A one-dimensional mixture of three Bose gases and two Fermi gases with contact repulsion

Spinless particles fill an infinite line, with ħ = 1, total density 1 and pair potentials λc δ(x − x′). We bound the ground-state energy per particle, E, at λ = 0.05, 0.2, 0.5 and 5.

Species | Density | Mass | c with A | c with B | c with C | c with D | c with E
A (boson) | 0.2 | 1 | 3 | 3 | 2 | 0 | 3
B (boson) | 0.3 | 1 | 3 | 5 | 3 | 2 | 2
C (boson) | 0.3 | 1 | 2 | 3 | 3 | 3 | 1
D (fermion) | 0.1 | 1 | 0 | 2 | 3 | – | 1
E (fermion) | 0.1 | 1 | 3 | 2 | 1 | 1 | –

Bounds on E and e(γ) are rounded outwards (lower ones down, upper ones up). Gaps come from the printed numbers.

A Lieb–Liniger gas of density n, inverse mass μ and coupling g has the energy density μn³e(γ)/2, with γ = g/(μn). Here e rises from γ at weak coupling to π²/3, and is enclosed from its integral equation, at the unrounded γ. The lowest state of any symmetry is bosonic, so this is a lower bound for any set of species that share μ and g. Split H into such pieces, where the μ's of those that hold a species add to at most its 1/mass, and the g's of those that hold a pair to at most its λc. The pieces' energies add to a lower bound. Like fermions never meet, so their coupling counts as ∞.

λ | Piece | n | μ | g | γ | e(γ) ≥ | Energy
0.05 | ABCE | 0.9 | 0.26 | 0.05 | 0.214 | 0.1747 | 0.01656
0.05 | ABC | 0.8 | 0.28 | 0.05 | 0.223 | 0.1816 | 0.01302
0.05 | ABE | 0.6 | 0.16 | 0.05 | 0.521 | 0.3786 | 0.00654
0.05 | BCD | 0.7 | 0.2 | 0.05 | 0.357 | 0.2747 | 0.00942
0.05 | BD | 0.4 | 0.0997 | 0.05 | 1.25 | 0.7574 | 0.00242
0.05 | DE | 0.2 | 0.058 | 0.05 | 4.31 | 1.646 | 0.00038
0.05 | D | 0.1 | 0.6423 | ∞ | ∞ | 3.289 | 0.00106
0.05 | E | 0.1 | 0.522 | ∞ | ∞ | 3.289 | 0.00086
So E ≥ 0.0502. Unused coupling: AE 0.05, CD 0.1.
0.2 | ABCE | 0.9 | 0.29 | 0.2 | 0.766 | 0.5190 | 0.0549
0.2 | ABC | 0.8 | 0.26 | 0.2 | 0.962 | 0.6201 | 0.0413
0.2 | ABE | 0.6 | 0.16 | 0.2 | 2.08 | 1.078 | 0.0186
0.2 | BCD | 0.7 | 0.21 | 0.2 | 1.36 | 0.8040 | 0.0290
0.2 | BD | 0.4 | 0.074 | 0.2 | 6.76 | 2.014 | 0.0048
0.2 | DE | 0.2 | 0.23 | 0.2 | 4.35 | 1.653 | 0.0015
0.2 | D | 0.1 | 0.486 | ∞ | ∞ | 3.289 | 0.0008
0.2 | E | 0.1 | 0.32 | ∞ | ∞ | 3.289 | 0.0005
So E ≥ 0.151. Unused coupling: AE 0.2, CD 0.4.
0.5 | ABCE | 0.9 | 0.34 | 0.5 | 1.63 | 0.9156 | 0.1135
0.5 | ABC | 0.8 | 0.28 | 0.494 | 2.21 | 1.119 | 0.0802
0.5 | ABE | 0.6 | 0.16 | 0.5 | 5.21 | 1.802 | 0.0311
0.5 | BCD | 0.7 | 0.218 | 0.5 | 3.28 | 1.422 | 0.0532
0.5 | AC | 0.5 | 0.161 | 0.006 | 0.0745 | 0.06625 | 0.0007
0.5 | BD | 0.4 | 0.002 | 0.5 | 625 | 3.268 | 0.0002
0.5 | DE | 0.2 | 0.5 | 0.5 | 5.00 | 1.768 | 0.0035
0.5 | D | 0.1 | 0.28 | ∞ | ∞ | 3.289 | 0.0005
So E ≥ 0.282. Unused coupling: AB 0.006, AE 0.5, BB 0.006, BC 0.006, CD 1.
5 | ABCE | 0.9 | 0.59 | 5 | 9.42 | 2.267 | 0.4875
5 | ABC | 0.8 | 0.34 | 5 | 18.4 | 2.682 | 0.2334
5 | BCD | 0.7 | 0.066 | 5 | 108 | 3.171 | 0.0359
5 | AE | 0.3 | 0.066 | 5 | 253 | 3.238 | 0.0029
5 | DE | 0.2 | 0.344 | 5 | 72.7 | 3.116 | 0.0043
5 | B | 0.3 | 0.004 | 10 | 8330 | 3.288 | 0.0002
5 | D | 0.1 | 0.59 | ∞ | ∞ | 3.289 | 0.0010
So E ≥ 0.765. Unused coupling: AB 5, AE 5, BD 5, BE 5, CD 10.

From above, a group of species shares one Lieb–Liniger wavefunction, with μ averaged over its particles and g over its pairs. Groups that overlap are independent, and add the mean field λc n n′ for each two of their species. Separate domains divide the line; n is then the density inside one, and its energy is weighted by its share.

λ | Group | Domain (share) | n | μ | g | γ | e(γ) ≤ | Energy
0.05 | ABC | 1 (1) | 0.8 | 1 | 0.1546875 | 0.193 | 0.1597 | 0.04088
0.05 | D | 1 (1) | 0.1 | 1 | ∞ | ∞ | 3.290 | 0.00165
0.05 | E | 1 (1) | 0.1 | 1 | ∞ | ∞ | 3.290 | 0.00165
Mean field adds 0.01550, so E ≤ 0.0597.
0.2 | A | 1 (0.29) | 20/29 | 1 | 0.6 | 0.870 | 0.5739 | 0.0273
0.2 | D | 1 (0.29) | 10/29 | 1 | ∞ | ∞ | 3.290 | 0.0196
0.2 | BC | 2 (0.71) | 60/71 | 1 | 0.7 | 0.828 | 0.5522 | 0.1183
0.2 | E | 2 (0.71) | 10/71 | 1 | ∞ | ∞ | 3.290 | 0.0033
Mean field adds 0.0254, so E ≤ 0.194.
0.5 | A | 1 (0.26) | 10/13 | 1 | 1.5 | 1.95 | 1.033 | 0.0611
0.5 | D | 1 (0.26) | 5/13 | 1 | ∞ | ∞ | 3.290 | 0.0243
0.5 | BC | 2 (0.74) | 30/37 | 1 | 1.75 | 2.16 | 1.105 | 0.2179
0.5 | E | 2 (0.74) | 5/37 | 1 | ∞ | ∞ | 3.290 | 0.0030
Mean field adds 0.0608, so E ≤ 0.368.
5 | A | 1 (0.23) | 20/23 | 1 | 15 | 17.3 | 2.650 | 0.2004
5 | D | 1 (0.23) | 10/23 | 1 | ∞ | ∞ | 3.290 | 0.0311
5 | BC | 2 (0.65) | 12/13 | 1 | 17.5 | 19.0 | 2.698 | 0.6897
5 | E | 3 (0.12) | 5/6 | 1 | ∞ | ∞ | 3.290 | 0.1142
So E ≤ 1.036.

Method | λ = 0.05 | λ = 0.2 | λ = 0.5 | λ = 5
E ≥, pieces of one species (0.07 s per λ) | 0.0177 | 0.042 | 0.064 | 0.099
E ≥, pieces of up to two species (0.2 s) | 0.0345 | 0.096 | 0.168 | 0.348
E ≥, pieces of up to three species (0.2 s) | 0.0482 | 0.142 | 0.260 | 0.649
E ≥, pieces of up to four species (0.3 s) | 0.0502 | 0.151 | 0.282 | 0.765
E ≥, pieces of up to five species (0.3 s) | 0.0502 | 0.151 | 0.282 | 0.765
E ≤, all independent | 0.0618 | 0.219 | 0.505 | 4.500
E ≤, one group | 1.6450 | 1.645 | 1.645 | 1.645
E ≤, all apart | 0.1542 | 0.362 | 0.615 | 1.387
E ≤, best grouping | 0.0597 | 0.194 | 0.368 | 1.036
best gap/upper bound | 16% | 22% | 23% | 26%